Blume–Capel model on the stuffed honeycomb lattice, with J₁, J₁′, J₂, J₂′ and D

The infinite stuffed honeycomb lattice consists of the integer points (x, y), of type A where x − y is divisible by 3 and B elsewhere, with metric R² = x² + xy + y². Each site has a spin S = 0 or ±1, and H = Σ J SᵢSⱼ + Σ D Sᵢ², counting each pair once, with couplings labelled by symmetry class.

class | R² | example | pairs per site
1 | 1 | (0,0) to (1,0), A–B | 2
1′ | 1 | (1,0) to (0,1), B–B | 1
2 | 3 | (2,0) to (0,1), B–B | 2
2′ | 3 | (0,0) to (1,1), A–A | 1

Bound the ground-state energy per site, E₀, for (J₁, J₁′, J₂, J₂′, D) = (2, −2, 1, 1, 3), (5, −5, −4, 5, 2), (20, 15, −3, 7, 7) and (6, 2, 2, −6, 1).

With spatial averages Q = ⟨S²⟩ and C = ⟨SᵢSⱼ⟩, the energy per site is E = 2J₁C₁ + J₁′C₁′ + 2J₂C₂ + J₂′C₂′ + (1/3)DQ_A + (2/3)DQ_B. An inequality that holds in every state of a small cluster can be averaged over all the cluster's symmetry images. That makes it a linear constraint on these moments in any configuration, periodic or not. Below, a, b, c, … are the values on a cluster's sites, in order, and brackets give the classes of their pairs. Each step adds a constraint that the last optimum violates, and minimizes E again. The steps were picked from a wider search, with the final certificate known.

For (2, −2, 1, 1, 3), E = Q_A + 2Q_B + 4C₁ − 2C₁′ + 2C₂ + C₂′. Term by term, E ≥ −9 at the moments (Q_A, Q_B, C₁, C₁′, C₂, C₂′) = (0, 0, −1, 1, −1, −1).
On the pair a (1,0), b (0,1) [types BB; in class 1′], the integer N = a−b has ⟨N⟩ = 0 and ⟨N²⟩ = 2Q_B − 2C₁′, so N(N−1) ≥ 0 gives L₁ = Q_B − C₁′ ≥ 0. It was −1 at the last optimum; now linear programming gives E ≥ −7 at (0, 0, −1, 0, −1, −1).
On (0,0), (1,0) [types AB; in class 1], a² + ab ≥ 0 in all 3² states, so L₂ = Q_A + C₁ ≥ 0. It was −1; now E ≥ −6 at (1, 0, −1, 0, −1, −1).
On (2,0), (0,1) [types BB; in class 2], a² + b² + 2ab ≥ 0 in all 3² states, so L₃ = Q_B + C₂ ≥ 0. It was −1, but (1, 1, −1, 1, −1, −1) still reaches −6.
On the triangle a (1,0), b (2,0), c (0,1) [types BBB; ab, ac in class 1′; bc in 2], (b+c−2a)(b+c−2a−1) ≥ 0 gives L₄ = 3Q_B − 4C₁′ + C₂ ≥ 0. It was −2; now E ≥ −5 at (1, 1, −1, 1/2, −1, −1).
On the centred triangle a (1,−1), b (−1,0), c (0,0), d (0,1) [types BBAB], add these lines, whose means follow the arrows:
  6c² → 6Q_A
  a² + b² + d² → 3Q_B
  5(ac + bc + cd) → 15C₁
  2(ab + ad + bd) → 6C₂
Over 3⁴ states the least sum is 0, so L₅ = 2Q_A + Q_B + 5C₁ + 2C₂ ≥ 0. It was −4; now E ≥ −2 at (1, 1, −1, 1, 1, −1).
On the centred triangle a (2,−1), b (0,0), c (1,0), d (1,1) [types AABA], add:
  a² + b² + d² → 3Q_A
  2c² → 2Q_B
  3(ac + bc + cd) → 9C₁
  2(ab + ad + bd) → 6C₂′
Over 3⁴ states the least sum is 0, so L₆ = 3Q_A + 2Q_B + 9C₁ + 6C₂′ ≥ 0. It was −10; now E ≥ −4/3 at (1, 1, −1/5, 1/2, −1, −8/15).
On the centred triangle a (1,−1), b (1,0), c (2,0), d (0,1) [types BBBB; ab, bc, bd in 1′; ac, ad, cd in 2], 2b² − 2ab + ac + ad − 2bc − 2bd + cd ≥ −1 in all 3⁴ states, so L₇ = 1 + 2Q_B − 6C₁′ + 3C₂ ≥ 0. It was −3; now E ≥ −17/24 at (1, 1/4, −7/20, 1/8, −1/4, −7/120).
On the sites of L₅, add:
  2c² → 2Q_A
  a² + b² + d² → 3Q_B
  3(ac + bc + cd) → 9C₁
  2(ab + ad + bd) → 6C₂
Over 3⁴ states the least sum is 0, so L₈ = 2Q_A + 3Q_B + 9C₁ + 6C₂ ≥ 0. It was −19/10; now E ≥ −41/78 at (1, 8/13, −2/3, 43/78, 14/39, 23/78).
On the sites of L₆, add:
  a² + b² + d² → 3Q_A
  6c² → 6Q_B
  5(ac + bc + cd) → 15C₁
  2(ab + ad + bd) → 6C₂′
Over 3⁴ states the least sum is 0, so L₉ = Q_A + 2Q_B + 5C₁ + 2C₂′ ≥ 0. It was −20/39; now E ≥ −1/3 at (4/9, 4/9, −8/27, 19/54, 2/27, 2/27).
The certificate is E + 1/3 = (1/8)L₅ + (1/24)L₆ + (1/3)L₇ + (1/8)L₈ + (3/8)L₉, in which no term is negative. From above, a search of periodic cells suggests S = −1 at (0,0), (2,1), (−1,2), (1,2), (1,3), (0,4); S = +1 at (1,−1), (1,0), (−1,1), (0,1), (2,2), (0,3); otherwise S = 0, with periods (3,−3), (3,3) (18-site cell). Per cell SᵢSⱼ sums to −16 over 36, 8 over 18, 4 over 36 and 2 over 18 pairs, and the moments are (2/3, 2/3, −4/9, 4/9, 1/9, 1/9), so E₀ = −1/3.
Relative to the ordering energy (a uniformly random configuration’s energy minus this one’s), 2 + 1/3 = 7/3, the gap went 371%, 286%, 243%, 243%, 200%, 71%, 43%, 16%, 8.2%, 0, and dropping one constraint reopens it to 2.4% (L₅), 7.1% (L₆), 18% (L₇), 12% (L₈) or 8.2% (L₉). The simpler choice of S = +1 on type A and S = −1 on type B has moments (1, 1, −1, 1, 1, 1), so the certificate's nonzero terms are L₆ = 2 and L₈ = 2, and it lies (1/24)·2 + (1/8)·2 = 1/3 above the lower bound.

For (5, −5, −4, 5, 2), E = (2/3)Q_A + (4/3)Q_B + 10C₁ − 5C₁′ − 8C₂ + 5C₂′. With L₁ to L₉, E ≥ −101/6 at (1, 1, −2/3, 1, 1, 1/6).
On (0,0), (1,0), (1,1) [types ABA; ab, bc in 1; ac in 2′], ab + ac + bc ≥ −1 in all 3³ states, so L₁₀ = 1 + 2C₁ + C₂′ ≥ 0. It was −1/6; now E ≥ −146/9 at (2/3, 1, −2/3, 1, 1, 1/3).
The certificate is E + 146/9 = (10/9)L₁ + (1/3)L₂ + (1/9)L₆ + (13/3)L₁₀ + (35/9)(1 − C₁′) + 8(1 − C₂). Take S = 0 at (0,0); S = +1 at (1,1), (2,2); otherwise S = −1, with periods (3,0), (0,3) (9-site √3×√3 cell). Per cell SᵢSⱼ sums to −12 over 18, 9 over 9, 18 over 18 and 3 over 9 pairs, which matches the optimum, so E₀ = −146/9.
Relative to the ordering energy, 4/3 + 146/9 = 158/9, the gap went 3.5%, 0, and dropping one constraint reopens it to 2.5% (L₆) or 3.5% (L₁₀). Dropping just L₁ or L₂ costs nothing. For general couplings the multipliers are (6J₁ − 6J₂′ + 5D)/9 on L₁, (6J₁ − 6J₂′ + D)/6 on L₂, (6J₂′ + D − 6J₁)/18 on L₆, (6J₁ − 3J₂′ − D)/3 on L₁₀, (6J₂′ − 6J₁ − 9J₁′ − 5D)/9 on (1 − C₁′) and −2J₂ on (1 − C₂). Varying J₁′ alone, the proof holds for J₁′ ≤ −10/9.

For (20, 15, −3, 7, 7), E = (7/3)Q_A + (14/3)Q_B + 40C₁ + 15C₁′ − 6C₂ + 7C₂′. With L₁ to L₁₀, E ≥ −47 at (1, 1, −1, −1, 1, 1).
On (0,0), (1,0), (0,1) [types ABB; ab, ac in 1; bc in 1′], ab + ac + bc ≥ −1 in all 3³ states, so L₁₁ = 1 + 2C₁ + C₁′ ≥ 0. It was −2; now E ≥ −133/6 at (1, 0, 0, −1, 1, −1/2).
On the sites of L₃, (a−b)(a−b−1) ≥ 0 gives L₁₂ = Q_B − C₂ ≥ 0. It was −1; now E ≥ −119/6 at (1, 1, 0, −1, 1, −5/6).
On (2,−1), (0,0), (1,1) [types AAA; all pairs in class 2′], ab + ac + bc ≥ −1 in all 3³ states, so L₁₃ = 1 + 3C₂′ ≥ 0. It was −3/2; now E ≥ −59/3 at (1, 1, −1/3, −1/3, 1, −1/3).
On a (2,−1), b (0,0), c (1,0), d (2,0), e (0,1), f (1,1) [types AABBBA], add:
  2f² + a² + b² → 4Q_A
  2c² + d² + e² → 4Q_B
  4cf + 3(ac + ad + bc + be) + 2(df + ef) → 20C₁
  2(cd + ce) → 4C₁′
  −2de → −2C₂
  3(af + bf) + 2ab → 8C₂′
Over 3⁶ states the least sum is −2, so L₁₄ = 1 + 2Q_A + 2Q_B + 10C₁ + 2C₁′ − C₂ + 4C₂′ ≥ 0. It was −4/3; now E ≥ −157/9 at (1, 1, −1/9, −7/9, 1, −1/3).
On the sites of L₁₄, add:
  2(ac + ad + bc + be + cf) + df + ef → 12C₁
  cd + ce → 2C₁′
  −2de → −2C₂
  2(ab + af + bf) → 6C₂′
Over 3⁶ states the least sum is −6, so L₁₅ = 3 + 6C₁ + C₁′ − C₂ + 3C₂′ ≥ 0. It was −4/9; now E ≥ −154/9 at (2/3, 1, 0, −1, 1, −1/3).
The certificate is E + 154/9 = (143/12)L₁₁ + (7/3)L₁₂ + (1/36)L₁₃ + (7/6)L₁₄ + (3/4)L₁₅ + (7/4)(1 − C₂). Take S = 0 at (0,0); S = −1 at (2,0), (0,1), (1,1), (1,2); otherwise S = +1, with periods (3,0), (0,3) (9-site √3×√3 cell). Per cell SᵢSⱼ sums to 0 over 18, −9 over 9, 18 over 18 and −3 over 9 pairs, which matches the optimum, so E₀ = −154/9.
Relative to the ordering energy, 14/3 + 154/9 = 196/9, the gap went 137%, 23%, 13%, 12%, 1.5%, 0, and dropping one constraint reopens it to 64% (L₁₁), 7.1% (L₁₂), 7.1% (L₁₄) or 1.5% (L₁₅). Dropping just L₁₃ costs nothing. For general couplings the multipliers are (18J₁′ − 6J₁ − D)/12 on L₁₁, D/3 on L₁₂, (18J₁′ + 12J₂′ + D − 18J₁)/36 on L₁₃, D/6 on L₁₄, (2J₁ − 2J₁′ − D)/4 on L₁₅ and (2J₁′ − 2J₁ − 8J₂ − D)/4 on (1 − C₂). Varying J₂′ alone, the proof holds for J₂′ ≥ 83/12. Below 83/12 the structure is beaten by S = +1 on type A and S = −1 on type B, with moments (1, 1, −1, 1, 1, 1).

For (6, 2, 2, −6, 1), E = (1/3)Q_A + (2/3)Q_B + 12C₁ + 2C₁′ + 4C₂ − 6C₂′. With L₁ to L₁₅, E ≥ −35/3 at (1, 1, −2/3, 1/3, 1/6, 1).
On (−1,0), (0,0), (0,1) [types BAB; ab, bc in 1; ac in 2], ab + ac + bc ≥ −1 in all 3³ states, so L₁₆ = 1 + 2C₁ + C₂ ≥ 0. It was −1/6; now E ≥ −101/9 at (1, 2/3, −2/3, 1/3, 1/3, 1).
On a (1,−1), b (0,0), c (1,0), d (2,0), e (0,1), f (1,1) [types BABBBA], add:
  3(b² + f²) → 6Q_A
  2(a² + c² + d² + e²) → 8Q_B
  10(ab + df) + 5(bc + be + cf + ef) → 40C₁
  4(ac + cd + ce) → 12C₁′
  4(ad + ae + de) → 12C₂
  −4bf → −4C₂′
Over 3⁶ states the least sum is −10, so L₁₇ = 5 + 3Q_A + 4Q_B + 20C₁ + 6C₁′ + 6C₂ − 2C₂′ ≥ 0. It was −2/3; now E ≥ −67/6 at (1, 3/4, −3/4, 1/2, 1/2, 1).
The certificate is E + 67/6 = (1/3)L₅ + (3/2)L₁₁ + (17/6)L₁₆ + (1/12)L₁₇ + (7/12)(1 − Q_A) + (35/6)(1 − C₂′). Take S = 0 at (0,1), (2,1); S = −1 at (0,0), (3,0), (1,1), (0,3); otherwise S = +1, with periods (2,2), (−2,4) (12-site 2×2 cell). Per cell SᵢSⱼ sums to −18 over 24, 6 over 12, 12 over 24 and 12 over 12 pairs, which matches the optimum, so E₀ = −67/6.
Relative to the ordering energy, 2/3 + 67/6 = 71/6, the gap went 4.2%, 0.47%, 0, and dropping one constraint reopens it to 0.47% (L₅), 3.4% (L₁₁), 3.4% (L₁₆) or 0.47% (L₁₇). As C₂ = 1/2 − L₅ − (3/2)L₁₁ + (3/2)L₁₆ + (1/4)L₁₇ − (5/4)(1 − Q_A) − (1/2)(1 − C₂′), any configuration within ε of E₀ has 1/2 − 3ε ≤ C₂ ≤ 1/2 + 3ε.

The searches whose results were kept took 0.5 s.